The 0–0 Franck–Condon factor for ¹¹⁴Cd¹⁶O → ¹¹⁴Cd¹⁶O⁺

In the photoionization of ¹¹⁴Cd¹⁶O, each electronic state has a vibrational Hamiltonian H = −B d²/dρ² + V on ρ = r/rₑ > 0, where r is the bond length and z = 1 − 1/ρ. In cm⁻¹, for the reduced mass 14.025 u, without rotation or electron spin:

¹¹⁴Cd¹⁶O (³Π): rₑ = 2.127 Å, B = 0.2657, V = 137800z² − 312000z³ − 55000z⁴ − 47000z⁵ + 3600000z⁶, fitted to B3LYP/def2-TZVPP energies from 1.89 to 2.61 Å.
¹¹⁴Cd¹⁶O⁺ (²Π): rₑ = 2.008 Å, B = 0.2981, V = 219500z² − 442000z³ − 537000z⁴ − 63000z⁵ + 8000000z⁶, fitted to B3LYP/def2-TZVPP energies from 1.78 to 2.45 Å.

Outside those ranges each V is only made to keep a single well. These rounded numbers define the problem. Use energy bounds to enclose q, the squared overlap in r of the two exact ground states. All claims are about this model, not about experiment.

Bounds, including any figure marked "at least", are rounded outwards (lower ones down, upper ones up), with Eckart's ε − L and α rounded up, and β − L down. Percentages, ratios and ⟨V⟩ (as ε less the kinetic energy) come from the printed numbers, but ε − L for several functions does not.

If a trial state has energy ε, and L ≤ E₀ and ε < β ≤ E₁, then Eckart's inequality limits its angle α from the ground state: sin²α ≤ (ε − L)/(β − L), in radians. A better L is Temple's, ε − σ²/(β − ε), where σ² is the energy variance. Kratzer's potential D(z − η)² supplies a first L, and β, through its levels D(1 − η)²(1 − g/n²), with g = D/B and n = v + ½ + √(g + ¼).

For ¹¹⁴Cd¹⁶O, V ≥ 67340(z − 0.00073)² − 0.08 (g = 253440) gives L = 133.3, and V ≥ 68000(z − 0.003)² − 2 gives β = 397.1. The state ρ^715.7 exp(−713ρ) has kinetic energy 0.2657·713²/1430.4 = 94.431 and ⟨V⟩ ≈ 95.646, so ε ≤ 190.077. Then sin²α ≤ 56.8/263.8, and α ≤ 0.483. Its energy variance is 199.2, so Temple's bound is L = 189.113, which gives sin²α ≤ 0.964/207.9 and α ≤ 0.0682. On a grid, uncertified, α = 0.013.

For ¹¹⁴Cd¹⁶O⁺, V ≥ 101190z² (g = 339450) gives L = 173.5, and V ≥ 102000(z − 0.002)² − 1 gives β = 518.1. The state ρ^851.5 exp(−849ρ) has kinetic energy 0.2981·849²/1702 = 126.246 and ⟨V⟩ ≈ 127.886, so ε ≤ 254.132. Then sin²α ≤ 80.7/344.6, and α ≤ 0.506. Its energy variance is 237.4, so Temple's bound is L = 253.232, which gives sin²α ≤ 0.900/264.8 and α ≤ 0.0584. On a grid, uncertified, α = 0.010.

In r the trial states decay as exp(−335.21392r) and exp(−422.80876r), and peak at 2.1351 and 2.0139 Å. With I(n, k) = Γ(n)/kⁿ their overlap is

I(1568.2, 758.02268)/√(I(1432.4, 670.42784)·I(1704, 845.61752)) ≈ 0.5132 ≈ cos 1.0318.

Angles between states obey the triangle inequality, so with Temple's bounds the exact states are 1.0318 ± 0.1266 apart, and 0.16 ≤ q ≤ 0.39. The table's later rows mix in neighbouring powers of ρ, equally on both sides, and θ is the angle between the two trial states.

functions | L from | ε − L of ¹¹⁴Cd¹⁶O | α of ¹¹⁴Cd¹⁶O | ε − L of ¹¹⁴Cd¹⁶O⁺ | α of ¹¹⁴Cd¹⁶O⁺ | θ | q | width/0.26546 | time
1 | Kratzer | 56.8 | 0.483 | 80.7 | 0.506 | 1.0318 | [0.00, 1.00] | 377% | –
1 | Temple | 0.964 | 0.0682 | 0.900 | 0.0584 | 1.0318 | [0.16, 0.39] | 87% | 6 ms
3 | Temple | 0.959 | 0.0680 | 0.896 | 0.0583 | 1.0319 | [0.16, 0.39] | 87% | 10 ms
5 | Temple | 0.00267 | 0.00359 | 0.00171 | 0.00255 | 1.029920 | [0.259, 0.271] | 4.5% | 20 ms
7 | Temple | 0.000139 | 0.000820 | 0.000154 | 0.000764 | 1.029869 | [0.2637, 0.2666] | 1.1% | 30 ms
9 | Temple | 8.52×10⁻⁶ | 0.000203 | 4.34×10⁻⁶ | 0.000129 | 1.0298611 | [0.26486, 0.26546] | 0.23% | 30 ms

Three functions gain almost nothing over one. From 1 to 9 functions the sum of Temple's two gaps shrinks 140000-fold, but that of the angles, which go as their square roots, only 380-fold. In the last row ¹¹⁴Cd¹⁶O contributes 61% of the total. Harmonic states exp(−a(r − rₑ)²/2), with a₁ = 159.182 and a₂ = 212.818 Å⁻² and centres 0.119 Å apart, would give q = [2√(a₁a₂)/(a₁ + a₂)]·exp(−0.119²a₁a₂/(a₁ + a₂)) ≈ 0.27250, too high by at least 0.0070. In the Franck–Condon approximation, at least 73.4% of the transitions leave ¹¹⁴Cd¹⁶O⁺ vibrationally excited. The nine functions put the zero-point energies in [189.90105, 189.90107] and [253.97330, 253.97331], so it changes by an amount in [64.07223, 64.07226] cm⁻¹.

Gaps and ratios use the printed bounds unless stated. Intermediate decimals and uncertified values are each rounded from full precision.